Twelve bosons on Haldane's sphere at 2l = 7 with Coulomb repulsion

N = 12 bosons share the 8 orbitals of one Landau level on a sphere, a finite shell with l = 7/2. That is one flux quantum above the value 2l = (2/3) N − 2 of the Read–Rezayi ν = 3/2 state. With n_m the number of pairs of angular momentum 2l − m (m even), and Haldane's pseudopotentials V_m as coefficients,
H = 1.0012 n₀ + 0.4028 n₂ + 0.3187 n₄ + 0.29 n₆.
These are the rounded values for 1/r (in units of e²/εℓ) in the n = 0 Landau level, with r the chord in magnetic lengths ℓ and radius √(7/2). There is no neutralizing background. Bound the ground-state energy E.

Bounds are rounded outwards (lower ones down, upper ones up), and the certificate's constant down. Gaps come from the printed numbers, and the shares of the excess are rounded to sum to 100%.

The 4 numbers n_m ≥ 0 sum to 66. Spread evenly over the pair states they give 41.34, the mean energy of all 50,388 states. The occupations 30007002 of the L_z orbitals give E ≤ 34.87. An unrestricted condensate (30 ms) gives E ≤ 36.15. The best vector in 1,656 occupation states (30 ms) gives E ≤ 32.52. Gaps to the best upper bound are given as shares of the 8.82 gained below that mean.

Minimizing ⟨H⟩ over mean n_m, under conditions that every state obeys, bounds E from below. The rank-k density multipole has the square G_k = 12 + 2 Σ R_k(m) n_m ≥ 0, where the 6j symbol in R_k(m) = 8(−1)^m{7/2 7/2 7−m; 7/2 7/2 k} makes it a polynomial in x = (7 − m)(8 − m)/31.5 − 1: R₁ = x, R₂ = (63 x² + 2 x − 21)/40.
With G₁ alone, the minimum 26.16 has n₂ = 61 and n₄ = 5, where R₁ ≈ −0.048, −0.619 and G₁ = 0. Dually, with rounded multipliers, every V_m ≥ 0.4098 + 0.1472 R₁, and Σ R_k n_m ≥ −6, so E ≥ 66·0.4098 − 6·0.1472 ≥ 26.16.
With G₁ and G₂ alone, the minimum 31.60 has n₀ = 425/39, n₂ = 543/13 and n₆ = 40/3, where R₂ ≈ 0.467, −0.524, 0.810 and G₁ = G₂ = 0. Dually, again with rounded multipliers, every V_m ≥ 0.5406 + 0.4592 R₁ + 0.2215 R₂, so E ≥ 66·0.5406 − 6·0.6807 ≥ 31.59.
With G₁, …, G₃ alone, the minimum 31.63 has n₀ ≈ 10.98, n₂ = 538/13, n₄ = 7/11 and n₆ = 13, where R₃ ≈ 0.212, −0.013, 0.403, −0.619 and G₁ = G₂ = G₃ = 0.
Each row gives the bound, and the multipole that its minimum violates most, both from unrounded n_m.
conditions | E ≥ | gap | worst multipole | time
G_k, k ≤ 1 | 26.16 | 72% | G₂ = −51 | <1 ms
G_k, k ≤ 2 | 31.60 | 10% | G₃ = −0.97 | <1 ms
G_k, k ≤ 3 | 31.63 | 10% | all ≥ 0 | <1 ms
Onsager's choice, subtracting the potential's own multipole expansion, gives 30.31 (gap 25%).

A rounded certificate for the full linear program subtracts
0.214 G₁ + 0.116 G₂ + 0.034 G₃
from H, leaving the constant −4.3680 and pair energies ≥ 0.5451. So E ≥ 66·0.5451 − 4.3680 ≥ 31.60. The best trial state's excess of 0.92 over that sits, by unrounded values, in G₃ (57%) and G₂ (41%), with the other 2% in smaller terms. The unrounded certificate, which isn't printed, proves the stronger 31.63.

In all, 31.63 ≤ E ≤ 32.52, with the lower bound from the unrounded certificate.

The mean n_m at each optimum, and the structure factor from all the unrounded n_m (uncertified):
m | x | spread evenly | linear program | best trial
0 | 0.78 | 27.50 | 10.98 | 13.01
2 | −0.05 | 20.17 | 41.38 | 33.80
4 | −0.62 | 12.83 | 0.64 | 10.91
6 | −0.94 | 5.50 | 13.00 | 8.28
G_k/12 for k = 1, …, 7, linear program: 0, 0, 0, 4.95, 3.43, 1.19, 2.82.
Best trial: 0.00, 0.27, 1.26, 3.37, 2.99, 2.18, 2.55.

Adding ⟨H⟩ ≤ 32.52 and extremizing each quantity proves that every ground state has 10.97 ≤ ⟨n₀⟩ ≤ 13.18, 31.03 ≤ ⟨n₂⟩ ≤ 41.59, 28.95 ≤ ⟨G₄⟩ ≤ 60.08 and G₁ ≤ 4.00. As L(L + 1) = 15.75 G₁, its angular momentum is L ≤ 7, out of a possible 42.